Stretching zero-point energy of singlet SnF₂

Consider the 2 bonds of singlet SnF₂, leaving out all other motion: 1 and 2 are Sn–F (1.949 Å, a = 1.72 Å⁻¹). With Δrᵢ a bond's extension and aᵢ its Morse parameter, let xᵢ = aᵢΔrᵢ ∈ ℝ, pᵢ = −i∂/∂xᵢ and yᵢ = 1 − exp(−xᵢ). Wilson's kinetic matrix and B3LYP/def2-TZVPP force constants, rounded and without couplings under 0.4%, give symmetric matrices g and f. In cm⁻¹, H = p·gp + y·fy, with

p·gp = 3.04(p₁² + p₂²) − 0.092p₁p₂,
y·fy = 27700(y₁² + y₂²) + 2300y₁y₂.

Bound its lowest eigenvalue E. All claims are about this model, not about experiment.

Bounds, including any figure marked "at least" or "at most", are rounded outwards (lower ones down, upper ones up); within lower bounds, ε and d·η/2 are rounded up, and the bonds' energies down, while the full N is shrunk slightly. The percentages below come from the printed numbers.

Uncoupled, each bond would be a Morse oscillator with energy √(gᵢᵢfᵢᵢ) − gᵢᵢ/4, in all 2·289.4261 = 578.8522. Since |2gᵢⱼpᵢpⱼ| ≤ ε(gᵢᵢpᵢ² + gⱼⱼpⱼ²) for ε = |gᵢⱼ|/√(gᵢᵢgⱼⱼ), and likewise for f, paying for the cross terms leaves the shares (0.984, 0.984) of the gᵢᵢ and (0.958, 0.958) of the fᵢᵢ. So E ≥ 2·280.99 = 561.98, and with one quantum in bond 1 the next level is at least 1119.49.

Completing a square with any vector field F(x) gives p·gp ≥ div F − F·g⁻¹F. Take F = N(y − η) for a matrix N with diagonal d, so that div F = Σdᵢ(1 − yᵢ), and put η = f⁻¹d/2. What remains is a quadratic form, and

E ≥ tr N − d·η/2 whenever f − Nᵀg⁻¹N ⪰ 0.

For N = diag(286.2, 286.2) that matrix has the pivots 750, 14.7, and E ≥ 572.4 − 1.42. The choice N = √(gf) makes the matrix vanish. Its trace is half the sum of the harmonic frequencies 572.5, 587.8, which before their rounding is at least 580.13940. It has d = (290.07, 290.07) and η = (0.00503, 0.00503), whose unrounded values give d·η/2 ≤ 1.45824. A rounded version that passes the test exactly is N = [290.06, 3.83; 3.83, 290.06], which gives 578.661.

From above, take the product of exp(−bᵢ(1 − mᵢ)xᵢ + bᵢyᵢ), with b = (95.46, 95.46) and means ⟨y⟩ = m = (0.00503, 0.00503). Its energy is 288.739 (kinetic) + 288.714 (variances) + 1.460 (m·fm). Ritz's method multiplies it by polynomials in y. Each distance below is to the best opposite bound, 578.681586 or 578.681587, relative to the anharmonic correction 1.45824.

method | bound | distance | time
N diagonal | ≥ 570.98 | 528% | 20 ms
N full (4 entries) | ≥ 578.68116 | 0.029% | 2 ms
degree 0 (1 function) | ≤ 578.92 | 16% | 20 ms
degree 2 (6 functions) | ≤ 578.68253 | 0.065% | 20 ms
degree 4 (15 functions) | ≤ 578.681589 | 0.00021% | 10 ms
degree 6 (28 functions) | ≤ 578.681587 | 6.9×10⁻⁵% | 10 ms

Temple's inequality, with the variance 2.837×10⁻⁶ at degree 6 and the next level's bound 1119.49, gives E ≥ 578.681586. That beats the full N. So 578.681586 ≤ E ≤ 578.681587 for singlet SnF₂, and the uncoupled value is too high by at least 0.17.

Relative to the diagonal, bonds 1 and 2 are coupled by −0.015 in g and 0.042 in f, and their y's have correlation −0.028 in the Ritz state. Ignoring it costs at most 7.8 from below (N diagonal) and at most 0.24 from above (a product).

Gaps and ratios use the printed bounds unless stated. Intermediate decimals and uncertified values are each rounded from full precision. The final lower bound is from Temple's inequality. The rounded N that is printed proves less.